Anticommutation bounds for the XY model in a field on a pentagonal prism

With Pauli matrices X, Y, Z on 10 sites, H is the sum of
2XᵢXⱼ − YᵢYⱼ on i–j = 1–2, 1–5, 1–6, 2–3, 2–7, 3–4, 3–8, 4–5, 4–9, 5–10, 6–7, 6–10, 7–8, 8–9, 9–10
−Zᵢ on every site
Bound its lowest eigenvalue E₀.

Bounds, including those on the stars' eigenvalues, are rounded outwards (lower ones down, upper ones up). Percentages come from the printed bounds.

The 40 terms alone give E₀ ≥ −15×2 − 25×1 = −55. If strings P anticommute in pairs, (Σ cP)² = Σ c². Split H into such groups, and add up their minima:
  2X₁X₂ − Y₂Y₇ ≥ −√5
  −Y₁Y₂ + 2X₁X₅ − Z₁ ≥ −√6
  −Y₁Y₅ + 2X₁X₆ ≥ −√5
  −Y₁Y₆ + 2X₆X₁₀ − Z₆ ≥ −√6
  2X₂X₃ − Y₃Y₄ − Z₃ ≥ −√6
  −Y₂Y₃ + 2X₂X₇ − Z₂ ≥ −√6
  2X₃X₄ − Y₃Y₈ ≥ −√5
  2X₃X₈ − Y₈Y₉ ≥ −√5
  2X₄X₅ − Y₄Y₉ − Z₄ ≥ −√6
  −Y₄Y₅ + 2X₅X₁₀ − Z₅ ≥ −√6
  2X₄X₉ − Y₉Y₁₀ − Z₉ ≥ −√6
  −Y₅Y₁₀ + 2X₉X₁₀ − Z₁₀ ≥ −√6
  2X₆X₇ − Y₆Y₁₀ ≥ −√5
  −Y₆Y₇ + 2X₇X₈ − Z₇ ≥ −√6
  −Y₇Y₈ + 2X₈X₉ − Z₈ ≥ −√6
So E₀ ≥ −5×√5 − 10×√6 ≥ −35.676.

Halving some terms between two groups does better:
  2X₁X₂ − Y₁Y₅ − Z₁ ≥ −√6
  −Y₁Y₂ + 2X₂X₃ − Z₂ ≥ −√6
  2X₁X₅ − Y₅Y₁₀ − Z₅ ≥ −√6
  2X₁X₆ − Y₆Y₇ − 0.5Z₆ ≥ −√5.25
  −Y₁Y₆ + 2X₆X₁₀ − 0.5Z₆ ≥ −√5.25
  −Y₂Y₃ + 2X₃X₈ − 0.5Z₃ ≥ −√5.25
  2X₂X₇ − Y₇Y₈ − 0.5Z₇ ≥ −√5.25
  −Y₂Y₇ + 2X₆X₇ − 0.5Z₇ ≥ −√5.25
  2X₃X₄ − Y₃Y₈ − 0.5Z₃ ≥ −√5.25
  −Y₃Y₄ + 2X₄X₅ − 0.5Z₄ ≥ −√5.25
  −Y₄Y₅ + 2X₄X₉ − 0.5Z₄ ≥ −√5.25
  −Y₄Y₉ + 2X₉X₁₀ − 0.5Z₉ ≥ −√5.25
  2X₅X₁₀ − Y₆Y₁₀ − Z₁₀ ≥ −√6
  2X₇X₈ − Y₈Y₉ − Z₈ ≥ −√6
  2X₈X₉ − Y₉Y₁₀ − 0.5Z₉ ≥ −√5.25
So E₀ ≥ −5×√6 − 10×√5.25 ≥ −35.161.

Or split H into stars, each with the field on a site and half of each of its bonds. Their lowest eigenvalues are at least −3.384 for {1…10}, so E₀ ≥ −33.84.

From above, take a stabilizer state with Y₅Y₁₀ = +1 and X₁X₂ = X₁X₆ = X₂X₃ = X₂X₇ = X₃X₄ = X₃X₈ = X₄X₉ = X₅X₁₀ = −1. Then X₆X₇ = X₁X₂·X₁X₆·X₂X₇ = −1, X₇X₈ = X₂X₃·X₂X₇·X₃X₈ = −1 and X₈X₉ = X₃X₄·X₃X₈·X₄X₉ = −1. The other 28 terms average 0, as each anticommutes with one of these (Y₁Y₂ with X₁X₆, X₁X₅ with Y₅Y₁₀, Y₁Y₅ with X₁X₂, Y₁Y₆ with X₁X₂, Y₂Y₃ with X₁X₂, Y₂Y₇ with X₁X₂, Y₃Y₄ with X₂X₃, Y₃Y₈ with X₂X₃, …). So E₀ ≤ −11×2 − 1 = −23.

Diagonalization certifies −27.93909 ≤ E₀ ≤ −27.93908. Relative to that upper bound, the groups are 26% off, the stars 21% and the stabilizer state 18%. A moment bound minimizes ⟨H⟩ requiring only ⟨O†O⟩ ≥ 0, for O in the span of 1 and:
  the 30 single Paulis (16 moments after symmetry): E₀ ≥ −41.181, 47% off
  the 40 terms, knowing only which anticommute (Lovász): E₀ ≥ −35.001, 25% off
  the terms, with their true products (52 moments): E₀ ≥ −34.707, 24% off
  + all strings on a site or bond (157 moments, 0.3 s): E₀ ≥ −29.460, 5.4% off
  + products of touching terms (326 moments, 2 s): E₀ ≥ −28.013, 0.26% off
  + products of any two terms (1557 moments, 230 s): E₀ ≥ −27.9392, <0.001% off

Uncertified means of each type of term:
term | Lovász | last relaxation | a ground state
XX | −0.857 | −0.618 | −0.618
YY | 0.429 | 0.365 | 0.365
Z | 0.286 | 0.391 | 0.391